Two spinless fermions in a harmonic trap with a barrier, in one dimension

Two spinless fermions (ħ = m = 1) move in the continuum on the whole line, in the potential v(x) = 0.5x² + 2 exp(−(x − 0.25)²/0.25). They have the Rydberg-dressed repulsion w(r) = 0.5/[1 + r⁶]. E is the lowest level, and E′ the second level.

Bounds, including those on v and orbital energies, are rounded outwards (lower ones down, upper ones up). Gaps come from the printed numbers.

Cutting the line at ±5 with Neumann conditions can only lower E, and v ≥ 12.500 outside. With one or two particles out there, their repulsion dropped and the rest bounded as below, the energy is at least 1.123 + 12.500 = 13.623 or 2 × 12.500 = 25.000. So a lower bound for |x| < 5 holds on the whole line, up to 13.623.

Inside the cuts, orbitals 1 to 4 have energies of at least 1.1236, 1.7580, 2.8276, 3.7282. Dropping w gives E ≥ 1.1236 + 1.7580 = 2.8816.

A preliminary trial state gives E ≤ 2.94. Bazley's inequality w ≥ P[P(w + c)⁻¹P]⁻¹P − c holds for any projection P and shift c > 0. If P keeps the orbital products with energy under the cutoff 2.94 + c, all others stay at or above 2.94, and a finite matrix gives the bound. For the orbitals (1,2) alone, ⟨w⟩ ≈ 0.150 − 0.089 ≈ 0.061 would become 1/0.6438 − 1.5 ≈ 0.053 at c = 1.5. The cutoff 4.44 keeps (1,2) and (1,3), where 1/(w + 1.5) ≈ [[0.644, −0.010], [−0.010, 0.619]]. From unrounded entries and orbital energies, H becomes [[2.935, 0.025], [0.025, 4.067]], which gives 2.934. The final trial state's main configurations in the first eight orbitals have these uncertified weights.
orbitals | energy | in that matrix's lowest state | in the final trial state
(1,2) | 1.1236 + 1.7580 = 2.8816 | 0.9995 | 0.9978
(2,3) | 1.7580 + 2.8276 = 4.5856 | left out | 0.0012
(1,3) | 1.1236 + 2.8276 = 3.9512 | 0.0005 | 0.0005
all others | – | under 0.0005 | 0.0005

Rayleigh–Ritz with walls at ±5 gives upper bounds, and gaps are relative to w's effect, 0.0563.
c | cutoff | Neumann states | lower | upper | gap | time
1.5 | 4.44 | 2 | 2.9348 | 2.9419 | 13% | 30 ms
3 | 5.94 | 6 | 2.9370 | 2.9393 | 4.1% | 30 ms
7 | 9.94 | 20 | 2.93780 | 2.93808 | 0.50% | 30 ms
15 | 17.94 | 71 | 2.937861 | 2.937877 | 0.028% | 50 ms
So 2.937861 ≤ E ≤ 2.937877. The trial state has ⟨w⟩ ≈ 0.0519 and largest natural occupations 1.000, 1.000, under 0.001, under 0.001.

The same method encloses the other states.
state | bound without w (inside the cuts) | main orbitals and weight | lower | upper | minus E
second level | 3.9512 | (1,3), 99% | 4.072857 | 4.072868 | [1.134980, 1.135007]
third level | 4.5856 | (2,3), 99% | 4.6789326 | 4.6789420 | [1.7410556, 1.7410810]

Other repulsions give:
w | E | E′ − E
0.05/[1 + r⁶] | [2.88775, 2.88776] | [1.07653, 1.07655]
0.125/[1 + r⁶] | [2.89661, 2.89663] | [1.08679, 1.08682]
0.25/[1 + r⁶] | [2.91091, 2.91092] | [1.10345, 1.10348]
0.75/[1 + r⁶] | [2.96283, 2.96284] | [1.16401, 1.16405]